Certified correlations of a spin-(½, 1, 1) Heisenberg strip with three sites and nine squares per cell

Each cell n ∈ ℤ has spins aₙ, bₙ and cₙ of lengths ½, 1 and 1 (ħ = 1), and

H = Σₙ [aₙ·bₙ + aₙ·cₙ + bₙ·bₙ₊₁ + bₙ·cₙ₊₁ + cₙ·bₙ₊₁ + cₙ·cₙ₊₁].

Bound the mean of O = bₙ·bₙ₊₁, averaged over n, in every ground state, and then other correlations.

Bounds, including those on probabilities, are rounded outwards (lower ones down, upper ones up). Widths and probabilities come from the printed bounds.

The spectrum of O runs from −2 to 1. A matrix-product state of bond dimension χ = 48 has energy at most U = −5.8868 per cell. A ground state of H is a trial state for H + tΣₙO, so if that operator's energy is at least L(t), then t⟨O⟩ ≥ L(t) − U.

For t = −2, that operator is the sum of the translates of

K = a₂·b₂ + a₂·c₂ − b₁·b₂ + b₁·c₂ + c₁·b₂ + c₁·c₂.

The lowest sectors of K begin at −5.415 for total spin ½, −5.008 for 3/2 and −3.473 for 5/2. So ⟨O⟩ ≤ (−5.415 + 5.8868)/(−2) ≤ −0.235.

Averaged over translations, any state's density matrix on the consecutive sites b₁, c₁, a₂, b₂, c₂, a₃, b₃, c₃ (written b₁…c₃) has equal marginals on its first and last five spins. Minimizing the energy over all such matrices, at round values of t picked with hindsight from the optimization below, gives:

t | L(t) | ⟨O⟩
−2 | −4.600 | ≤ −0.643
−1 | −5.034 | ≤ −0.852
−0.5 | −5.565 | ≤ −0.643
2 | −8.695 | ≥ −1.405
5 | −12.774 | ≥ −1.378
10 | −19.841 | ≥ −1.396

With t optimized for each side, and shown rounded, the interval closes as follows. Each row rests on separate certificates, which are not printed. Widths are fractions of the operator's spectral range.

best cluster tried of each length, by L(0) | L(0) | best t (lower, upper) | ⟨O⟩ | width | time
b₁…c₂ | −7.00001 | 7.43, −1.6367 | −1.919 to −0.314 | 54% | 0.2 s
a₁…c₂ | −7.00001 | 7.43, −1.6366 | −1.919 to −0.314 | 54% | 0.2 s
c₁…c₃ | −6.474 | 3.566, −1.236 | −1.819 to −0.602 | 41% | 0.5 s
b₁…c₃ | −6.148 | 4.3, −1.226 | −1.377 to −0.867 | 17% | 2 s

Without any U, b₁…c₃ allows −1.501 to 1; with U = −4.99999 (χ = 1), −1.470 to −0.269; with U = −5.435 (χ = 2), −1.441 to −0.545; with U = −5.788 (χ = 4), −1.397 to −0.790.

The same method bounds other means. The last two columns, from the density matrix that gives L(0) and from the trial state, are uncertified.

operator | spectral range | proved on b₁…c₃ | width | at L(0) | trial state
aₙ·bₙ | 1.5 | −0.893 to −0.375 | 35% | −0.675 | −0.664
bₙ·bₙ₊₁ | 3 | −1.377 to −0.867 | 17% | −1.199 | −1.140
bₙ·cₙ | 3 | 0.869 to 1 | 4.4% | 1.000 | 1.000
(bₙ·cₙ)² | 3 | 1 to 1.128 | 4.3% | 1.000 | 1.000
cₙ·aₙ₊₁ | 1.5 | 0.318 to 0.5 | 12% | 0.489 | 0.469
aₙ·aₙ₊₁ | 1 | −0.556 to 0.055 | 61% | −0.269 | −0.248
aₙ·bₙ₊₁ | 1.5 | 0.286 to 0.5 | 14% | 0.489 | 0.469
cₙ·aₙ₊₂ | 1.5 | −0.805 to −0.115 | 46% | −0.544 | −0.428
cₙ·bₙ₊₂ | 3 | 0.618 to 1 | 13% | 0.991 | 0.850

These averages over n have consequences. The spins aₙ and bₙ add up to ½ with mean probability 58.3 to 92.9%. The sign of ⟨aₙ·aₙ₊₁⟩ stays open.